Two-dimensional Be³⁺, 0.18 bohr off the centre of a cavity of radius 0.2: a lower bound from the local energy, built term by term

An electron moves in the xz plane at distance a from a nucleus A of charge 4, fixed on the z axis at z = −0.09. Its distance from the point B on that axis at z = 0.09 is b, and a hard wall confines it to b ≤ 0.2. E is the ground-state energy. In atomic units
  H = −∇²/2 + V, with V = −4/a.
A large variational calculation gives E ≈ 46.1793 (computed). The task is to prove a lower bound without a basis set.

The configurations are |a − b| ≤ 0.18 ≤ a + b with b ≤ 0.2. Let c = (a² + b² − 0.0324)/(2ab), the cosine of the angle between the directions to A and B. The lowest state is unique and has no nodes, so it is a function of a and b. With Δ = ∇²,
  |∇a|² = 1, |∇b|² = 1, ∇a·∇b = c, Δa = 1/a, Δb = 1/b.

The local energy of φ = exp(−S) is
  W = Hφ/φ = V + ΔS/2 − |∇S|²/2.
For any state ψ of this form, integration by parts gives ⟨ψ|H − W|ψ⟩ = ∫|∇ψ − ψ∇φ/φ|²/2 ≥ 0, so E ≥ inf W (Barta's inequality). Here S must be finite inside the region. It may have cusps, but no kink across a line, which would add a delta function to W. W is concave in the coefficients of S, so optimizing them is a convex problem with one constraint for each configuration, and only a few constraints are active. Adding a multiple of f to S changes W at the rate Δf/2 − ∇S·∇f. It can raise the best bound by at most its coefficient times the sum of these rates, weighted by the active constraints' Lagrange multipliers. Limits are for ε → 0⁺. Where W diverges, the constraint is that its leading coefficient is not negative, and the rates are those of that coefficient. The rates use the printed coefficients. Multipliers and optimized values are only computed. The multipliers add up to 1, apart from those where W diverges, and negligible ones are left out. “Proved” means that W ≥ the bound, with its denominators cleared, was verified rigorously for all configurations by Bernstein subdivision. Proved bounds are rounded down, and the gaps and their percentages come from the bounds and E as printed.

Start with S = αa + β ln(0.04 − b²), for which
  W = (α − 8)/(2a) − α²/2 − 2β/(0.04 − b²) + 2αβbc/(0.04 − b²) − 2(β² + β)b²/(0.04 − b²)².
With β = −0.6 and α = 8, E ≥ −20 is proved, which leaves a gap of 66 to the computed E.
At the optimum, the active constraints are:
  (1) a = 0.296, b = 0.116 (on the axis, on the side of B): multiplier 1
  (2) a = ε, b = 0.18 + ε (at A): εW → α/2 − 4, multiplier 23
Constraint (1) lies on a = 0.18 + b, where
  W = −50β/(1 − 25b²) − 1250βb²/(1 − 25b²)² + 25(α − 8)/(9 + 50b) − (α − 50βb/(1 − 25b²))²/2.

Each new term comes from a scan of simple ones, with constants sized from the variational wave function. Every candidate in turn is added, with all the coefficients roughly optimized, and one is picked by how much of the gap it closes, with a penalty for a long Δf. The other candidates shown are sampled afterwards, favouring those that gain, but leaving out any that beat it or nearly tie. Pairs of the candidates shown are tried too, though some may be skipped. A pair is kept only if it looks clearly better than those tried that include the term picked and have no tiny coefficient. The search also tries dropping a term that it added earlier, or changing any constant in it. These tries are reported only when they are adopted.

Round 1. About 40 candidates are tried for a term γf, including these:
  f = ln(0.03 + a²), Δf = 4/(0.03 + a²) − 4a²/(0.03 + a²)².
  f = a(a² − b²), Δf = 5a − b²/a − 4bc.
  f = a⁴, Δf = 16a².
  f = a²/(0.1 + a²), Δf = 4/(0.1 + a²) − 12a²/(0.1 + a²)² + 8a⁴/(0.1 + a²)³.
  f = b⁴/(0.05 + a), Δf = 16b²/(0.05 + a) − b⁴/(a(0.05 + a)²) − 8b³c/(0.05 + a)² + 2b⁴/(0.05 + a)³.
  f = b², Δf = 4.
With all the coefficients optimized again:
  f | rates at (1), (2) | weighted sum | best γ | bound
  ln(0.03 + a²) | −62, 0 | −62 | −1.0 | 26
  a(a² − b²) | −1.9, −0.016 | −2.3 | −37 | 19
  a⁴ | −0.67, 0 | −0.67 | −54 | −3
  a²/(0.1 + a²) | −22, 0 | −22 | −2.6 | 25
  b⁴/(0.05 + a) | 0.042, −0.21 | −4.8 | −14 | 31
  b² | −1.1, 0 | −1.1 | −10 | −11
Keep b⁴/(0.05 + a), so that S = αa + β ln(0.04 − b²) + γb⁴/(0.05 + a).
With γ = −14, β = −1 and α = 2.2, E ≥ 31.1 is proved, which leaves a gap of 15.
At the optimum, the active constraints are:
  (1) a = 0.2, b = 0.02 (on the axis, on the side of B): multiplier 0.97
  (2) a = 0.06, b = 0.12 (between A and B): multiplier 0.03
  (3) a = 0.02, b = 0.2 − ε (at the wall, on the axis, on the side of A): ε²W → −β²/2 − β/2, multiplier 97
  (4) a = ε, b = 0.18 + ε (at A): the coefficient of 1/ε in W, multiplier 0.23

Round 2. About 40 candidates are tried for a term δf, including these:
  f = a²/(0.1 + a²).
  f = b².
  f = a²/(0.03 + a²), Δf = 4/(0.03 + a²) − 12a²/(0.03 + a²)² + 8a⁴/(0.03 + a²)³.
  f = ln(0.07 − b²), Δf = −4/(0.07 − b²) − 4b²/(0.07 − b²)².
  f = b²/(0.5 + a), Δf = 4/(0.5 + a) − b²/(a(0.5 + a)²) − 4bc/(0.5 + a)² + 2b²/(0.5 + a)³.
  f = ln(0.14 − b²), Δf = −4/(0.14 − b²) − 4b²/(0.14 − b²)².
With all the coefficients optimized again:
  f | rates at (1), (2), (3), (4) | weighted sum | best δ | bound
  a²/(0.1 + a²) | −2.2, 24, 0, 0 | −1.4 | −0.98 | 31.5
  b² | 1.9, 0.55, 0, 0 | 1.9 | 4.9 | 36.8
  a²/(0.03 + a²) | −9.6, 61, 0, 0 | −7.5 | −0.32 | 32.4
  ln(0.07 − b²) | −27, −19, 0, 0 | −27 | −0.37 | 38.1
  b²/(0.5 + a) | 2.6, 1.2, 0, −0.065 | 2.5 | 2.8 | 35.2
  ln(0.14 − b²) | −13, −6.2, 0, 0 | −13 | −0.71 | 37.6
Keep ln(0.07 − b²), so that S = αa + β ln(0.04 − b²) + γb⁴/(0.05 + a) + δ ln(0.07 − b²).
With δ = −0.4, γ = −15, β = −0.97 and α = 2.44, E ≥ 37.8 is proved, which leaves a gap of 8.4.
At the optimum, the active constraints are:
  (1) a = 0.264, b = 0.084 (on the axis, on the side of B): multiplier 0.756
  (2) a = 0.0425, b = 0.1375 (between A and B): multiplier 0.23
  (3) a = 0.006, b = 0.186 (on the axis, on the side of A): multiplier 0.01
  (4) a = 0.366, b = 0.186 (on the axis, on the side of B): multiplier 0.004

Round 3. About 35 candidates are tried for a term ηf, including these:
  f = ln(0.04 + a² − b²), Δf = −81/(1 + 25a² − 25b²)².
  f = b⁴, Δf = 16b².
  f = ln(0.1 + a²), Δf = 40/(1 + 10a²)².
  f = ln(0.2 + a), Δf = 5/(a(1 + 5a)²).
With all the coefficients optimized again:
  f | rates at (1), (2), (3), (4) | weighted sum | best η | bound
  ln(0.04 + a² − b²) | −35, 34, 2600, −190 | 6.6 | no gain (meaning under about 1% of what is left to gain)
  b⁴ | 0.037, 0.047, −1.6, −1.6 | 0.016 | 21 | 38.3
  ln(0.1 + a²) | −19, 28, 11, −220 | −8.7 | −0.65 | 42.5
  ln(0.2 + a) | −16, 81, 42, −130 | 6.4 | 0.92 | 42.9
Keep ln(0.2 + a), so that S = αa + β ln(0.04 − b²) + γb⁴/(0.05 + a) + δ ln(0.07 − b²) + η ln(0.2 + a).
With η = 0.9, δ = −0.8, γ = −15, β = −0.856 and α = −0.37, E ≥ 42.7 is proved, which leaves a gap of 3.5.
At the optimum, the active constraints are:
  (1) a = 0.19, b = 0.09 (on the side of B): multiplier 0.8
  (2) a = 0.055, b = 0.125 (between A and B): multiplier 0.15
  (3) a = 0.345, b = 0.165 (on the axis, on the side of B): multiplier 0.04
  (4) a = 0.007, b = 0.187 (on the axis, on the side of A): multiplier 0.01

Round 4. About 30 candidates are tried for a term ζf, including these:
  f = (a² − b²)², Δf = 162/625.
  f = a², Δf = 4.
  f = ln(0.05 + a), Δf = 1/(a(0.05 + a)) − 1/(0.05 + a)².
  f = b⁴.
  f = ln(0.06 + a² − b²), Δf = −324/(3 + 50a² − 50b²)².
The rates are left out, because not all their weighted sums are reliable.
With all the coefficients optimized again:
  f | best ζ | bound
  (a² − b²)² | no gain
  a² | no gain
  ln(0.05 + a) | −0.25 | 43.1
  b⁴ | 15 | 43.0
  ln(0.06 + a² − b²) | 0.035 | 43.0
Keep ln(0.05 + a), so that S = αa + β ln(0.04 − b²) + γb⁴/(0.05 + a) + δ ln(0.07 − b²) + η ln(0.2 + a) + ζ ln(0.05 + a).
With ζ = −0.2, η = 1.6, δ = −0.77, γ = −17, β = −0.897 and α = −1.37, E ≥ 43 is proved, which leaves a gap of 3.2.
At the optimum, the active constraints are:
  (1) a = 0.19, b = 0.09 (on the side of B): multiplier 0.852
  (2) a = 0.045, b = 0.135 (between A and B): multiplier 0.11
  (3) a = 0.316, b = 0.173 (on the side of B): multiplier 0.03
  (4) a = 0.007, b = 0.187 (on the axis, on the side of A): multiplier 0.008

Round 5. About 25 candidates are tried for a term κf, including these:
  f = b²/(0.2 + a), Δf = 4/(0.2 + a) − b²/(a(0.2 + a)²) − 4bc/(0.2 + a)² + 2b²/(0.2 + a)³.
  f = a⁴.
  f = b⁴.
  f = ab, Δf = a/b + b/a + 2c. It makes εW → 9κ/100 at a = 0.18 + ε, b = ε, so κ ≥ 0.
  f = a²b², Δf = 4a² + 4b² + 8abc.
  f = a²/(0.03 + a²).
  f = b³, Δf = 9b.
With all the coefficients optimized again:
  f | rates at (1), (2), (3), (4) | weighted sum | best κ | bound
  b²/(0.2 + a) | 1.4, −3.1, −19, −130 | −0.76 | −0.21 | 43.2
  a⁴ | 0.17, 0.020, −3.5, 0.00029 | 0.042 | no gain
  b⁴ | 0.042, 0.050, −0.54, −1.7 | 0.011 | 14 | 43.2
  ab | −0.23, 1.5, −16, −0.44 | −0.51 | no gain
  a²b² | 0.0482, 0.0268, −1.49, 0.0365 | −0.00039 | no gain
  a²/(0.03 + a²) | −13, 77, −40, 31 | −3.6 | −0.26 | 43.7
  b³ | 0.22, 0.077, −2.6, −7.2 | 0.060 | 3.4 | 43.3
Keep a²/(0.03 + a²), so that S = αa + β ln(0.04 − b²) + γb⁴/(0.05 + a) + δ ln(0.07 − b²) + η ln(0.2 + a) + ζ ln(0.05 + a) + κa²/(0.03 + a²).
With κ = −0.26, ζ = −0.6, η = 3.27, δ = −0.72, γ = −17, β = −0.927 and α = −3.4, E ≥ 43.5 is proved, which leaves a gap of 2.7.

In all, S = −3.4a − 0.927 ln(0.04 − b²) − 17b⁴/(0.05 + a) − 0.72 ln(0.07 − b²) + 3.27 ln(0.2 + a) − 0.6 ln(0.05 + a) − 0.26a²/(0.03 + a²)
gives E ≥ 43.5. The gap is 4.0% of the first one. Optimized, all the terms give 43.7, and leaving out one that was added earlier would give:
  without b⁴/(0.05 + a): 34.4
  without ln(0.07 − b²): 33.0
  without ln(0.2 + a): 42.5
  without ln(0.05 + a): 42.9